A particle in a polyiamond of 18 triangles

▲A ▼B ▲C ·· ▲D ▼E ▲F ··
▼G ▲H ▼I ▲J ▼K ▲L ▼M ▲N
▲O ▼P ·· ▼Q ·· ▼R ·· ··

These equilateral triangles of side 1 are joined along their common edges. Bound the lowest eigenvalue λ₁ of the continuum −∇² with hard walls. Where is the particle?

Bounds are rounded outwards (lower ones down, upper ones up), and the tabulated levels μ are rounded down. Gaps come from the printed bounds.

The area is 9√3/2, so Faber–Krahn gives λ₁ ≥ 2.331. Along the three lattice directions, chord lengths ℓ are at most (4, 3, 3) in I and J; (4, 3, 2) in H and K; (3, 3, 2) in C. Each chord costs at least π²/ℓ², |∇ψ|² is 2/3 of the three squared derivatives' sum, and no triangle, listed or not, has a smaller Σ1/ℓ² than the first, so λ₁ ≥ (2π²/3)(1/16 + 1/9 + 1/9) ≥ 1.873.

Crouzeix–Raviart functions are linear on each triangle and match only at edge midpoints. Their lowest level μ obeys μu = 16u − 4s, where s sums u over the other edges of an edge's two triangles. By Collatz–Wielandt, the largest s/u for any positive u on the 19 inner edges bounds μ from below:

edge | u | s | s/u ≤
AB | 12 | 16 + 21 = 37 | 3.084
AG | 16 | 12 + 37 = 49 | 3.063
BC | 21 | 12 + 53 = 65 | 3.096
CI | 53 | 21 + 65 + 80 = 166 | 3.133
DE | 24 | 58 + 18 = 76 | 3.167
DK | 58 | 24 + 84 + 76 = 184 | 3.173
EF | 18 | 24 + 33 = 57 | 3.167
FM | 33 | 18 + 57 + 29 = 104 | 3.152
GH | 37 | 16 + 65 + 36 = 117 | 3.163
HI | 65 | 53 + 37 + 36 + 80 = 206 | 3.170
HP | 36 | 37 + 65 + 12 = 114 | 3.167
IJ | 80 | 53 + 65 + 84 + 52 = 254 | 3.175
JK | 84 | 58 + 80 + 52 + 76 = 266 | 3.167
JQ | 52 | 80 + 84 = 164 | 3.154
KL | 76 | 58 + 84 + 57 + 42 = 241 | 3.172
LM | 57 | 33 + 76 + 42 + 29 = 180 | 3.158
LR | 42 | 76 + 57 = 133 | 3.167
MN | 29 | 33 + 57 = 90 | 3.104
OP | 12 | 36 | 3.000

So μ ≥ 16 − 4×127/40 = 33/10, from IJ. Liu's bound 1/λ₁ ≤ 1/μ + (0.1893h)² allows for what such functions miss on triangles of side h. With h = 1 it gives λ₁ ≥ 2.951. From above, take a continuous piecewise linear ψ with these values on the lattice with h = 1/2, where dots lie on the wall:

     ·   ·   ·       ·   ·   ·
   ·   4   5   ·   ·  11  11   ·
 ·   5   9   7   ·  14  20  13   ·
   ·   6   8   7  10  17  16   7   ·
     ·   4   ·   4   ·   8   ·   ·   ·
   ·   1   ·   ·   ·   ·   ·
 ·   ·   ·       ·       ·

With Σψ² = 2143 and Σψψ′ = 4380 over neighbouring pairs, λ₁ ≤ 32(6429 − 4380)/(6429 + 4380) ≤ 6.067. On finer meshes, the same two methods give:

h | edges | μ | lower | upper | gap/upper | time
1/2 | 92 | 4.360 | 4.196 | 6.058 | 31% | 6 ms
1/4 | 400 | 4.7766 | 4.726 | 5.397 | 12% | 10 ms
1/8 | 1664 | 4.941 | 4.927 | 5.182 | 4.9% | 30 ms
1/16 | 6784 | 5.0068 | 5.003 | 5.104 | 2.0% | 0.2 s (also bounding λ₂ to λ₅)

Given λ₂ ≥ 5.8 from the last mesh, Lehmann–Goerisch with 2241 quartic functions narrows this to 5.0517 ≤ λ₁ ≤ 5.0536.

From the largest down, the probabilities in the best trial state, and in brackets those of the Crouzeix–Raviart eigenvector at h = 1 (both uncertified), are K 18.1% (18.8%), L 15.3% (12.5%), M 10.7% (5.8%), I 9.8% (15.2%), J 8.3% (18.6%), D 7.5% (4.6%), H 6.2% (7.7%), F 5.9% (1.6%), E 5.3% (1.0%), C 3.5% (3.6%), G 2.7% (1.8%), B 2.1% (0.6%) and the other six together 4.6% (8.2%).